Second-order perturbation theory made rigorous: a lower bound on the ¹P° energy of Tl⁷³⁺

In Tl⁷³⁺, N = 8 electrons move around a fixed nucleus of charge Z = 81. In atomic units their nonrelativistic Hamiltonian is H = Σ h_i + Σ 1/r_ij, with h = −½∇² − Z/r and the second sum over the 28 pairs. We bound E, the lowest energy with total spin S = 0, orbital angular momentum L = 1 and odd parity, in the continuum and not just in a basis set. H conserves those and the z components of S and L, so we fix them all. States and levels of H always mean those of this sector. Working is shown rounded, but the final bounds have been verified in interval arithmetic from the exact integrals. Bounds on E are rounded outwards, and the windows between them come from the printed numbers. Some other working uses unrounded values, so its last digits may not match, and a number printed as zero may only be small.

Shells and pairs
The levels of h are −Z²/2n², which is −3280.5 for the K shell (1s) and −820.125 for the L shell (2s and 2p). Call everything orthogonal to them external, or X. There h ≥ −Z²/18 = −364.5. The lowest occupation of the shells is K²L⁶, with a one-electron energy of −(7/4)Z² = −11481.75. Its only ¹P° term comes from the configuration 1s² 2s 2p⁵. Call it Φ. Here are the hydrogenic pair states ψ, with the mean number of pairs that Φ has in each. The last column is the squared norm of the part of ψ/r₁₂ in which both electrons are external.
pair | number | ⟨r₁₂⟩ | ⟨1/r₁₂⟩ | both external
1s² ¹S | 1 | 0.02701 | 50.62 | 1257
1s2s ¹S | 1/2 | 0.07618 | 18.78 | 239
1s2s ³S | 3/2 | 0.07730 | 15.22 | 6.48
1s2p ¹P° | 5/2 | 0.06307 | 21.05 | 124
1s2p ³P° | 15/2 | 0.06644 | 18.28 | 28.7
2s² ¹S | 0 | 0.1045 | 12.18 | –
2s2p ¹P° | 2 | 0.08304 | 15.50 | 84.2
2s2p ³P° | 3 | 0.1100 | 10.76 | 10.4
2p² ¹S | 2/3 | 0.08435 | 17.56 | 215
2p² ³P | 6 | 0.08912 | 13.29 | 23.7
2p² ¹D | 10/3 | 0.08721 | 15.00 | 84.2
The pairs 2s² ¹S and 2p² ¹S have the same symmetry. The element between them is 0.02330 for r₁₂.

The upper bound
Summed over the pairs, the repulsion is 50.62 + (1/2)·18.78 + (3/2)·15.22 + (5/2)·21.05 + (15/2)·18.28 + 2·15.50 + 3·10.76 + (2/3)·17.56 + 6·13.29 + (10/3)·15.00 = 477.3, so the hydrogenic state has the energy −11004.4. With Z − q in place of Z in its orbitals, it has −(7/4)(Z² − q²) + 5.893(Z − q). That is least at q = 1.68, and gives E ≤ −11009.3. Hydrogenic orbitals with the separate charges 80.6 for 1s, 78.9 for 2s and 77.7 for 2p, made orthogonal in order of n, give E ≤ −11012.3.

Floors under the other states
Bazley's inequality says that 1/r₁₂ ≥ Π(Π r₁₂ Π)⁻¹Π for any projector Π on pair states. For each pair we may choose Π according to where the other electrons are, since that commutes with everything that acts on the pair. Take Π to project on the KK, KL or LL pair states, whichever makes the number of K electrons 2. The resulting Hamiltonian conserves the occupation of the shells. With two K electrons, each pair within the K and L shells keeps a repulsion of 1/⟨r₁₂⟩. The exception is 2s² ¹S with 2p² ¹S, whose 2 × 2 matrix has to be inverted. That gives them 10.20 and 12.63, with −2.817 between them. All other pairs keep nothing.

In K²L⁵X, the K and L electrons must have spin 1/2. Of such terms, 1s² 2s² 2p³ ²D° keeps the least repulsion, 37.03 + 13.13 + 3·12.94 + (3/2)·15.86 + (9/2)·15.05 + 10.20 + (3/2)·12.04 + (9/2)·9.095 + (3/2)·11.22 + (3/2)·11.47 = 283.7. In the same way, each other occupation that occurs in the sector has a floor under its energy.
occupation | one-electron energy ≥ | lowest term | repulsion kept | floor
K²L⁵X | −11026.1 | 1s² 2s² 2p³ ²D° | 283.7 | −10742.4
K²L⁴X² | −10570.5 | 1s² 2s² 2p² with 1s² 2p⁴ ³P | 210.6 | −10359.9
KL⁷ | −9021.4 | – | 0 | −9021.4
KL⁶X | −8565.8 | – | 0 | −8565.8
KL⁵X² | −8110.1 | – | 0 | −8110.1
L⁷X | −6105.4 | – | 0 | −6105.4
L⁶X² | −5649.8 | – | 0 | −5649.8
Of the remaining occupations that symmetry doesn't rule out, K²L³X³ has the lowest floor, −9965.9.
Φ itself keeps a repulsion of 380.9, for an energy of −11100.9. So far, then, E ≥ −11100.9.

Treating Φ exactly
We needn't give up any repulsion in Φ. Let μ = ⟨Φ|H|Φ⟩ = −11004.4, and let R = (H − μ)Φ be the residual. Divide the states orthogonal to Φ into parts, such that H is at least the operator that equals μ + g_c on part c, and let w_c be the squared norm of R in that part. For a state aΦ + Σ χ_c, completing the square in each χ_c gives
⟨H − μ + x⟩ ≥ x|a|² + Σ [2 Re(a⟨χ_c|R⟩) + (x + g_c)|χ_c|²] ≥ [x − Σ w_c/(x + g_c)]|a|².
So E ≥ μ − x whenever every x + g_c is positive and x ≥ Σ w_c/(x + g_c). This is the Feshbach–Schur, or Löwdin, bound. Each gap g_c is a floor less μ.

Since Φ is an eigenstate of Σ h_i, R is just the part of (Σ 1/r_ij)Φ that is orthogonal to Φ. Its weight in K²L⁴X² is 2·84.2 + 3·10.4 + (2/3)·215 + 6·23.7 + (10/3)·84.2 = 766. Its weight in K²L⁵X can be estimated from the spherical mean Y(r) of the potential that an outer electron feels from the others. The external part of Y times its orbital has a squared norm of ⟨Y²⟩ less the part within K and L, which is 11419 − 10253 = 1166 for 2s and 13517 − 12391 = 1126 for 2p. That adds up to 6796 over the outer electrons, and with exchange and the other moves it is 5837. Its whole squared norm is the variance σ² = 9494, and the lowest gap is g = 262.0. Temple's inequality would give x = σ²/g = 36.2. Our inequality with a single part needs x(x + 262.0) = 9494, or x = 32.3. But not all of R lies at the lowest floor. With one part for each occupation, x = 22.5:
part | weight w | gap g | w/(x + g)
K²L⁵X | 5837 | 262.0 | 20.5
K²L⁴X² | 766 | 644.5 | 1.1
KL⁷ | 243 | 1983 | 0.1
KL⁶X | 713 | 2439 | 0.3
KL⁵X² | 654 | 2894 | 0.2
L⁷X | 24.3 | 4899 | 0.0
L⁶X² | 1257 | 5355 | 0.2

Step 1
We can divide a part further by the hydrogenic shell n of its external electrons, counting the continuum as n = ∞. Beyond shell n, each has h ≥ −Z²/2(n + 1)². At each step we try separating the next shell wherever we can, as far as n = 4 for one external electron and n = 3 for two.

Fixing the angular momentum l of a lone external electron fixes the parity of the others and limits their L, which can rule out their lowest term. In each part of K²L⁵X that isn't yet divided by l, we try separating the l with the most weight among those that would raise the floor.

The Hamiltonian H′ behind the floors discards D = H − H′ ≥ 0, whose mean in Φ is Δ = 477.3 − 380.9 = 96.5. With P = |Φ⟩⟨Φ|, our bound amounts to dropping (1 − P)D(1 − P). If we drop (1 − τP)D(1 − τP) instead, R is multiplied by τ, and Φ loses (1 − τ)²Δ. Writing s = Σ w_c/(x + g_c), the condition becomes x ≥ (1 − τ)²Δ + τ²s, which at the best τ is x ≥ sΔ/(s + Δ).

Of the seven divisions that we try, we list the best two.
try | x falls by
separate n = 3 in K²L⁵X | 4.4
separate l = 1 in K²L⁵X | 0.5
use the discarded repulsion | 4.1
So we separate n = 3 in K²L⁵X. Then x = 18.1, with:
part | weight w | gap g | w/(x + g)
K²L⁵X with n = 3 for X | 2150 | 262.0 | 7.7
K²L⁵X with n ≥ 4 for X | 3687 | 421.5 | 8.4

Step 2
The floors don't need any repulsion in Φ. So where Π would put a pair's electron back in the L shell to make K²L⁶, we can instead project on pairs with that electron in shell n = 3. The largest eigenvalue of r₁₂ is under 13.62/Z with a K partner and 16.81/Z with an L partner, so that shell's floor in K²L⁵X rises by 81(2/13.62 + 5/16.81) = 36.0. But Φ then keeps only its KK repulsion, so Δ grows to 440.3.

Of the eight divisions that we try, we list the best one.
try | x falls by
separate n = 4 in K²L⁵X | 1.0
let the n = 3 electron of K²L⁵X feel the repulsion | 0.8
use the discarded repulsion | 2.8
So we use the discarded repulsion. Then x = 15.3, with s = 18.2.

Step 3
Of the eight divisions that we try, we list the best three.
try | x falls by
separate l = 1 in K²L⁵X with n = 3 for X | 0.1
separate n = 4 in K²L⁵X | 0.7
separate n = 3 in K²L⁴X² | 0.2
let the n = 3 electron of K²L⁵X feel the repulsion | −1.3
So we separate n = 4 in K²L⁵X. Then x = 14.6, with:
part | weight w | gap g | w/(x + g)
K²L⁵X with n = 4 for X | 591 | 421.5 | 1.4
K²L⁵X with n ≥ 5 for X | 3096 | 495.3 | 6.1

Step 4
Of the eight divisions that we try, we list the best three.
try | x falls by
separate l = 1 in K²L⁵X with n = 3 for X | 0.1
separate l = 1 in K²L⁵X with n ≥ 5 for X | 0.1
separate n = 3 in K²L⁴X² | 0.2
let the n = 3 electron of K²L⁵X feel the repulsion | −1.1
So we separate n = 3 in K²L⁴X². Then x = 14.4, with:
part | weight w | gap g | w/(x + g)
K²L⁴X² with n = 3 for an X | 124 | 644.5 | 0.2
K²L⁴X² with n ≥ 4 for both X | 642 | 963.4 | 0.7

Step 5
Of the seven divisions that we try, we list the best three.
try | x falls by
separate l = 1 in K²L⁵X with n = 3 for X | 0.1
separate l = 1 in K²L⁵X with n = 4 for X | 0.0
separate l = 1 in K²L⁵X with n ≥ 5 for X | 0.1
let the n = 3 electron of K²L⁵X feel the repulsion | −1.0
We keep a try only if it lowers x by at least 0.2, before rounding. Here none does, so we stop.

The proof
Take x = 14.5. The lowest gap of any state is 262.0, so every x + g_c is positive, and Σ w_c/(x + g_c) = 2150.0/276.51 + 590.58/435.98 + 3096.4/509.79 + 123.65/659.00 + 642.35/977.93 + 242.71/1997.6 + 712.64/2453.2 + 654.39/2908.8 + 24.316/4913.6 + 1257.0/5369.2 = 16.92. With Δ = 96.45, that makes sΔ/(s + Δ) = 14.40 ≤ x. So E ≥ μ − 14.5, with μ ≥ −11004.5.

Result
−11019.0 ≤ E ≤ −11012.3. The window of 6.7 is 1.4% of the hydrogenic state's repulsion, where Bazley's inequality alone left 88.6. For comparison, we try the hydrogenic states of four other terms, each at its best q. Three come out below our window, and the highest of those is 1s² 2s² 2p⁴ with 1s² 2p⁶ ¹S. It has a repulsion of 5.707Z, so with q = 1.63 its energy is at most −11024.1. That proves that the lowest ¹P° state lies at least 5.1 above the lowest ¹S state.